The dipole moment μ_z of TeO₂ from density matrices under an energy cap

TeO₂ lies in the yz plane, with z pointing from Te along the bisector of its two equal bonds. It has Te–O = 1.83 Å and ∠OTeO = 112°. Ĥ is the Coulomb Hamiltonian of 8 electrons (32 more are frozen) in 8 orbitals: 3b₁² 6b₂² 9a₁² 2a₂² of Hartree–Fock (RHF) in def2-TZVP (whose core potential replaces a further 28 electrons, not counted in the labels), and the span of their 4 most occupied MP2 natural virtuals. Its rounded integrals define a finite-basis problem, not the continuum one. Energies are in mEh, with totals counted from E(RHF) = −416.658 Eh. The Fock levels are 3b₁ −523, 6b₂ −478, 9a₁ −447, 2a₂ −441, 4b₁ 65, 7b₂ 336, 10a₁ 338 and 3a₂ 804. Percentages are uncertified weights of vectors in excitations i → a of the RHF determinant (only the largest are listed).

ψ is the lowest of 468 ¹A₁ states (in C₂v), and A is the dipole moment μ_z, Σqz over all charges q, about the centre of nuclear charge (in D). Operators are projected on these states. Enclose ⟨A⟩ in ψ by semidefinite programs over the 316 elements of the one- and two-electron density matrices, given the electron number N, the spin S and an upper bound U on the energy. Bounds are rounded outwards. Widths are taken from the printed bounds; other table entries, intermediate steps and diagnostics use unrounded values.

The one-electron matrix of A has the rounded eigenvalues −3.75, −3.68, −3.45, −3.42, −2.16, −0.76, 0.32, 0.41, and the frozen electrons add 15.58. Filling the unrounded ones from either end with 4 pairs gives A₋ = −13.1 ≤ A ≤ A₊ = 11.3. Shell by shell, RHF gives 15.576 (frozen electrons) − 2×2.187 (3b₁) − 2×3.444 (6b₂) − 2×1.188 (9a₁) − 2×3.425 (2a₂) ≈ −4.91. Every state has ⟨O†O⟩ ≥ 0 for O ~ aa (D), a†a† (Q) and a†a (G), and ⟨O†O + OO†⟩ ≥ 0 for aaa (T1) and a†aa (T2). For O ~ a†a that keep its spin and spatial symmetry, the eigenstate ψ also obeys 4 Brillouin equations ⟨[Ĥ, O]⟩ = 0 (B) and, being the lowest, stability, ⟨[O†, [Ĥ, O]]⟩ ≥ 0 (St). So ⟨A⟩ lies between the extremes of A over all density matrices that pass these tests and have ⟨Ĥ⟩ ≤ U; no gap is needed. With U = −122.54, from full CI, verified dual solutions give these intervals, whose widths are in units of 0.623, the distance from RHF's −4.914 to the uncertified true −4.291:
conditions | largest block | seconds | energy ≥ | ⟨A⟩ | width
D and occupations ≤ 2 | 12 | 0.20 | −4119 | [−13.1, 8.1] | 34
DQ | 12 | 0.27 | −989 | [−9.1, 4.4] | 22
DQG | 16 | 0.68 | −133 | [−5.2, −3.2] | 3.2
DQG + B | 16 | 0.65 | −133 | [−4.68, −3.68] | 1.6
DQG + T1 + T2 | 128 | 23 | −123.05 | [−4.50, −4.08] | 0.67
DQG + T1 + T2 + B | 128 | 24 | −123.05 | [−4.40, −4.17] | 0.37

B removes 50% of the DQG width. It cannot raise the energy bound, since the relaxed set is closed under orbital rotations. T1 and T2 take the distance from that bound to U from 10.46 to 0.51, for which a square-root law predicts a width of 2×√(0.51/10.46) ≈ 0.44; it is 0.42. Keeping occupations between 0 and 2, DQG + B gives [−4.8, −3.5] without D, [−4.8, −3.5] without Q and [−7.1, 3.8] without G.

On states of this N and S, with the squares O†O sorted by O's spin, the DQG certificates read, with rounded multipliers, A + 5.2 ⪰ 0.0444(U − Ĥ) + squares, whose mean in ψ includes 61% from singlet G, 14% from triplet G and 12% from triplet D; and −3.2 − A ⪰ 0.0470(U − Ĥ) + squares, whose mean in ψ includes 56% from singlet G, 21% from triplet G and 8.6% from singlet Q. DQG's extreme one-electron density matrices (uncertified) differ most in:
element | of A | at the minimum | in ψ | at the maximum
3b₁–4b₁ | 1.97 | −0.042 | 0.112 | 0.276
4b₁ | −1.08 | 0.116 | 0.146 | 0.268
9a₁–10a₁ | 0.98 | −0.140 | −0.059 | 0.005
2a₂ | −3.42 | 1.916 | 1.885 | 1.803
The minimum has |⟨[Ĥ, O]⟩| = 160 for the rotation of 3b₁ into 4b₁, and a violated doublet T2 condition, led by a†(3b₁) a(4b₁) a(2a₂). The maximum has |⟨[Ĥ, O]⟩| = 150 for the rotation of 3b₁ into 4b₁, and a violated doublet T2 condition, led by a†(3b₁) a(3b₁) a(4b₁).

Looser caps give these intervals, beside the extremes over genuine states under the same cap:
cap U | all ¹A₁ states (uncertified) | DQG | DQG + B | DQG + B + St
none | – | [−13.1, 11.3] | [−10.1, 9.2] | [−8.6, 4.8]
0 (RHF) | [−7.3, −1.0] | [−7.5, −0.8] | [−5.6, −1.8] | [−5.6, −1.8]
−111.9 (CISD) | [−5.2, −3.3] | [−5.6, −2.8] | [−4.9, −3.4] | [−4.9, −3.4]
−122.54 (full CI) | [−4.322, −4.260] | [−5.2, −3.2] | [−4.68, −3.68] | [−4.68, −3.68]

Under the RHF and CISD caps, DQG + B gives a narrower interval than perfect knowledge of which density matrices belong to states would. With no cap, B and St leave 55% of DQG's interval, and B alone 79%. The RHF value, −4.914, is first excluded by DQG + B, and DQG + T1 + T2 + B proves that correlation in this space raises ⟨A⟩ by 0.51 to 0.75 D. ⟨A⟩ is negative, as DQG is the first to prove.